Lower bounds from spin-reflection positivity for a nine-site piece of the triangular lattice in the attractive Hubbard model

The sites, with one orbital each, lie on a triangular grid:

       1
 2   3   4   5
   6       7
     8   9

The 12 nearest-neighbour bonds are 2–3–4–5, 8–9, 1–3, 1–4, 2–6, 3–6, 4–7, 5–7, 6–8 and 7–9. The Hamiltonian is H = −Σ tᵢⱼhᵢⱼ + U Σ nᵢ↑nᵢ↓, where hᵢⱼ = Σσ (c†ᵢσ cⱼσ + h.c.) hops along a bond. The hopping tᵢⱼ is 2 on 2–3 and 4–5, and 1 on the other bonds, with U = −6.

E(N) is the lowest energy of this finite lattice model with N electrons. We certify E(10) and its even neighbours.

Bounds are rounded outwards (lower ones down, upper ones up), unless marked ≈. Differences and percentages come from the printed numbers, and errors marked < are rounded up.

Every multiplet of 10 electrons has a state with five of each spin. Its amplitudes form a 126×126 matrix W, indexed by the up and down occupations a and b. H acts as L(W) = TW + WT + D∘W, where T is the one-body operator for five spinless fermions, ∘ multiplies entries and D(a, b) = −6a·b. So D is minus a Gram matrix.

Replacing a Hermitian W by |W| can't raise that term and changes no other, so some lowest state has W₀ ⪰ 0 (Lieb). If W ≻ 0 and L(W) ⪰ eW, then E(10) tr(W₀W) = tr(W₀L(W)) ≥ e tr(W₀W). This matrix form of Barta's bound needs only 126×126 factorizations for 15,876 amplitudes. The one-electron levels are −3.545, −2.468, −1.439, −0.170, 0.087, 1.154, 1.799, 2 and 2.582. W = 1 has L(W) = 2T − 30, so the lowest five give e ≈ 2×(−7.535) − 30 = −45.070. The best determinant found gives −35.17976 and a converged Lanczos vector −36.84276. Errors below are measured from the latter, as shares of the correlation energy between the two, 1.66300.

The matrix exp(−βT) is a number-projected BCS state, and multiplying its entries by exp(−gD), a Gutzwiller factor, keeps it positive. With tr W² = 1 and δ = 10⁻⁷ added to the diagonal, the largest e and the Rayleigh quotient bracket E(10) (a dash is below −100):

β | g = 0 | g = 0.05 | g = 0.1 | g = 0.2 | g = 0.3
0.15 | [−40.1, −34.3] | [−41.1, −33.5] | [−41.9, −32.8] | [−43.2, −31.6] | [−44.0, −30.9]
0.3 | [−44.0, −35.6] | [−38.6, −35.3] | [−39.8, −34.6] | [−41.7, −32.9] | [−43.1, −31.7]
0.4 | [−68, −35.7] | [−37.64, −35.89] | [−38.8, −35.3] | [−41.0, −33.6] | [−42.6, −32.2]
0.7 | [–, −34.7] | [−53, −36.08] | [−37.80, −36.34] | [−39.5, −35.0] | [−41.5, −33.1]
1.5 | [–, −33.0] | [−72, −35.1] | [−46.1, −36.25] | [−40.5, −35.7] | [−41.0, −33.9]
3 | [–, −32.3] | [−89, −34.5] | [−74, −35.84] | [−75, −35.7] | [−78, −34.0]

The best lower bound here, at β = 0.4 and g = 0.05, errs by 48%, and the best upper bound, at β = 0.7 and g = 0.1, by 30%. Lanczos vectors grown from W = 1 needn't be positive, so δ is tuned for their lower bounds.

steps | least eigenvalue of W | δ | E(10) ≥ | error | E(10) ≤ | error
4 | −0.01 | 0.1 | −38.88 | 123% | −35.799 | 63%
8 | −0.01 | 0.1 | −39.34 | 150% | −36.625 | 13%
12 | −0.01 | 0.3 | −40.95 | 247% | −36.802 | 2.5%
16 | −0.002 | 0.003 | −38.05 | 73% | −36.8391 | 0.22%
24 | −7×10⁻⁵ | 0.001 | −37.12 | 17% | −36.84268 | 0.0048%
32 | 10⁻⁴ | 10⁻⁴ | −36.880 | 2.2% | −36.84276 | <0.0007%

After 83 Lanczos steps, W's eigenvalues begin 0.771, 0.323, 0.294, 0.224 and 0.217. With δ = 10⁻⁹ it proves −36.84277 ≤ E(10) ≤ −36.84276, in 0.1 s. Other sectors go the same way.

N | size of W | free electrons | E(N) ≥ | E(N) ≤ | E(N) − E(N − 2)
4 | 36 | −12.026 | −17.9703 | −17.9702 | –
6 | 84 | −14.904 | −24.9129 | −24.9128 | [−6.9427, −6.9425]
8 | 126 | −15.244 | −30.9857 | −30.9856 | [−6.0729, −6.0727]
10 | 126 | −15.070 | −36.8428 | −36.8427 | [−5.8572, −5.8570]
12 | 84 | −12.762 | −41.8475 | −41.8474 | [−5.0048, −5.0046]
14 | 36 | −9.164 | −46.6281 | −46.6280 | [−4.7807, −4.7805]

So at N = 10 the next pair costs 0.8522 to 0.8526 more than the last, against 2.134 for free electrons.